Moment hierarchy for the spin-1/2 Heisenberg model on the triangle-decorated hexagonal close-packed lattice, J = (1, 1, 1, 1)

Spins 1/2 sit on the infinite hexagonal close-packed lattice with an extra site joined to both ends of every bond. Its 3D cell has 14 sites (A1, A2, B1 to B6, C1 to C6), and A1(1,0,0) is A1 shifted by (1,0,0) cells. Each cell's 36 bonds form four symmetry classes:
class 1, J₁ = 1: A1–A1(1,0,0), A1–A1(0,1,0), A1–A1(1,1,0), A2–A2(1,0,0), A2–A2(0,1,0), A2–A2(1,1,0) (original bonds, making sheets)
class 2, J₂ = 1: A1–B1, A1–B1(1,1,0), A1–B5, A1–B5(1,0,0), A1–B6, A1–B6(0,−1,0), A2–B2, A2–B2(0,−1,0), A2–B3, A2–B3(−1,0,0), A2–B4, A2–B4(−1,−1,0) (making sheets)
class 3, J₃ = 1: A1–A2, A1–A2(−1,0,0), A1–A2(0,1,0), A1–A2(0,0,−1), A1–A2(−1,0,−1), A1–A2(0,1,−1) (original bonds, making a connected net)
class 4, J₄ = 1: A1–C1(−1,0,−1), A1–C2, A1–C3(0,1,−1), A1–C4(0,0,−1), A1–C5(−1,0,0), A1–C6, A2–C1, A2–C2(0,−1,0), A2–C3, A2–C4, A2–C5, A2–C6 (making a connected net)
H = Σ J Sᵢ·Sⱼ counts each bond once, with ħ = 1. Bound the ground-state energy per site, e.

Bounds and proved ranges are rounded outwards (lower ends down, upper ends up). Gaps and percentages come from the printed numbers.

Let c₁, c₂, c₃, c₄ be the means of ⟨S·S⟩ over each class. Then e = (3/7)c₁ + (6/7)c₂ + (3/7)c₃ + (6/7)c₄. Adding angular momenta shows c₃ + 2c₄ ≥ −3/4 on a triangle (A1, A2, C6) and c₁ + 2c₂ ≥ −3/4 on a triangle (A1, B1, A1(−1,−1,0)). Multiplying by 3/7 and 3/7 and summing gives e ≥ −0.6429.

Any state bounds e from above. These repeat a unit along the given cell vectors, perhaps with commuting or disjoint gates on top, so that interval arithmetic can evaluate them on the infinite lattice.
optimized unit | repeated by | e ≤
28 unentangled spins | (1,2,0) (1,0,0) (0,0,1) | −0.3016
28 spins with 72 commuting gates exp(−iθSᶻSᶻ), one a bond, in local axes | (1,2,0) (1,0,0) (0,0,1) | −0.3621
one 14-site cluster | (1,0,0) (0,1,0) (0,0,1) | −0.3324
one 14-site cluster joined by two 4-site gates | (1,0,0) (0,1,0) (0,0,1) | −0.3541

The matrix ⟨P†Q⟩ over any list of operators is positive semidefinite in every state. A ground state averaged over symmetries keeps its energy, so entries can be equated under translations and 24 point operations, and many vanish or coincide by spin symmetries and time reversal. Optimizing over the remaining entries, or moments, is a semidefinite program, whose dual certificate is verified in interval arithmetic. Lists are centred on A1, B1 and C1, with 1 included, and reach is the sum of an operator's sites' distances from the centre, in bonds. For example, with A1, A1(1,0,0), B1 as sites 0 to 2, the matrix's real part, summed over components, includes
P \ Q | S₀ | S₁ | S₂ | iS₀×S₁ | iS₀×S₂
S₀ | 3/4 | c₁ | c₂ | −c₁ | −c₂
S₁ | c₁ | 3/4 | ⟨S₁·S₂⟩ | c₁ | 0
S₂ | c₂ | ⟨S₁·S₂⟩ | 3/4 | 0 | c₂
iS₀×S₁ | −c₁ | c₁ | 0 | 3/8 − (1/2)c₁ | (1/2)⟨S₁·S₂⟩
iS₀×S₂ | −c₂ | 0 | c₂ | (1/2)⟨S₁·S₂⟩ | 3/8 − (1/2)c₂

rung | operators added (how many at each centre) | moments | e ≥ | relative gap to −0.3621 | uncertified c₁, c₂, c₃, c₄ | seconds
1 | Sᵢ to reach 1 (25+3+3) | 33 | −0.9566 | 164% | −0.25, −0.43, −0.25, −0.43 | <0.1
2 | Sᵢ to reach 2 (177+43+43) | 348 | −0.9566 | 164% | −0.25, −0.43, −0.25, −0.43 | 0.5
3 | Sᵢ·Sⱼ on bonds to reach 2 (60+3+3) | 471 | −0.6429 | 78% | −0.09, −0.33, −0.09, −0.33 | 0.6
4 | Sᵢ×Sⱼ on bonds to reach 2 (60+3+3) | 689 | −0.4842 | 34% | −0.07, −0.25, −0.07, −0.25 | 2
5 | rank-2 SᵢSⱼ on bonds to reach 2 (60+3+3) | 689 | −0.4842 | 34% | −0.07, −0.25, −0.07, −0.25 | 1
6 | Sᵢ×Sⱼ on bonds to reach 3 (276+47+47) | 2594 | −0.4818 | 33% | −0.07, −0.24, −0.07, −0.24 | 19
Rank 2 is the symmetric traceless part of the tensor product. The levels of a twelve-arm star require 6c₂ + 6c₄ ≥ −3.5, but rungs 1, 2 and 3 have −5.16, −5.16 and −3.96. Rung 4 has −3.00.

Starting from rung 5's −0.4842, each group of operators is either dropped or extended by one shell, and the extensions' gains were used to choose rung 6:
operators | e ≥ if dropped | next reach (how many) | moments | e ≥ if extended
Sᵢ | −0.5640 | not run | – | –
Sᵢ·Sⱼ on bonds | −0.4842 | 3 (276+47+47) | 1645 | −0.4842
Sᵢ×Sⱼ on bonds | −0.5640 | 3 (276+47+47) | 2594 | −0.4818
rank-2 SᵢSⱼ on bonds | −0.4842 | not run | – | –
Of the extensions that were run, that of Sᵢ×Sⱼ on bonds gains most, 0.0024 or 2.0% of that rung's gap. Adding Sᵢ·Sⱼ on bonds gained 0.3137 at first, but none of that is lost by dropping them now.

Rung 6 raises the −0.6429 worked out above to −0.4818, with a separate certificate that isn't printed. So −0.4818 ≤ e ≤ −0.3621, which is 0.0605 to 0.1802 below the unentangled state's −0.3016. Minimizing and maximizing a mean under rung 5 and e ≤ −0.3621 bounds it too.
symmetry-averaged mean | rung 6, uncertified | best trial state | proved range
c₁ | −0.073 | 0.027 | ≥ −0.212
c₂ | −0.244 | −0.225 | −0.357 to −0.054
c₃ | −0.074 | −0.074 | not run
c₄ | −0.244 | −0.174 | −0.357 to −0.039
S·S on A1–B2 (2 steps) | 0.126 | not run | ≥ −0.497
S·S on A1–C5 (2 steps) | 0.126 | not run | ≥ −0.366

At other values of J₂, rung 5 and a state with commuting gates, its repeating unit and angles chosen afresh for each row, give these bounds, beside the rung's uncertified means:
J₂ | e ≥ | e ≤ | relative gap | c₁ | c₂ | c₃ | c₄ | S·S on A1–B2
0.25 | −0.3483 | −0.2588 | 35% | −0.14 | −0.18 | −0.06 | −0.26 | 0.09
0.5 | −0.3890 | −0.2851 | 36% | −0.13 | −0.20 | −0.07 | −0.25 | 0.13
0.75 | −0.4343 | −0.3187 | 36% | −0.11 | −0.22 | −0.08 | −0.25 | 0.14
1.25 | −0.5397 | −0.4188 | 29% | −0.02 | −0.27 | −0.06 | −0.25 | 0.08
1.5 | −0.6014 | −0.4806 | 25% | 0.04 | −0.30 | −0.05 | −0.24 | 0.05
2 | −0.7382 | −0.6182 | 19% | 0.11 | −0.33 | −0.04 | −0.23 | 0.03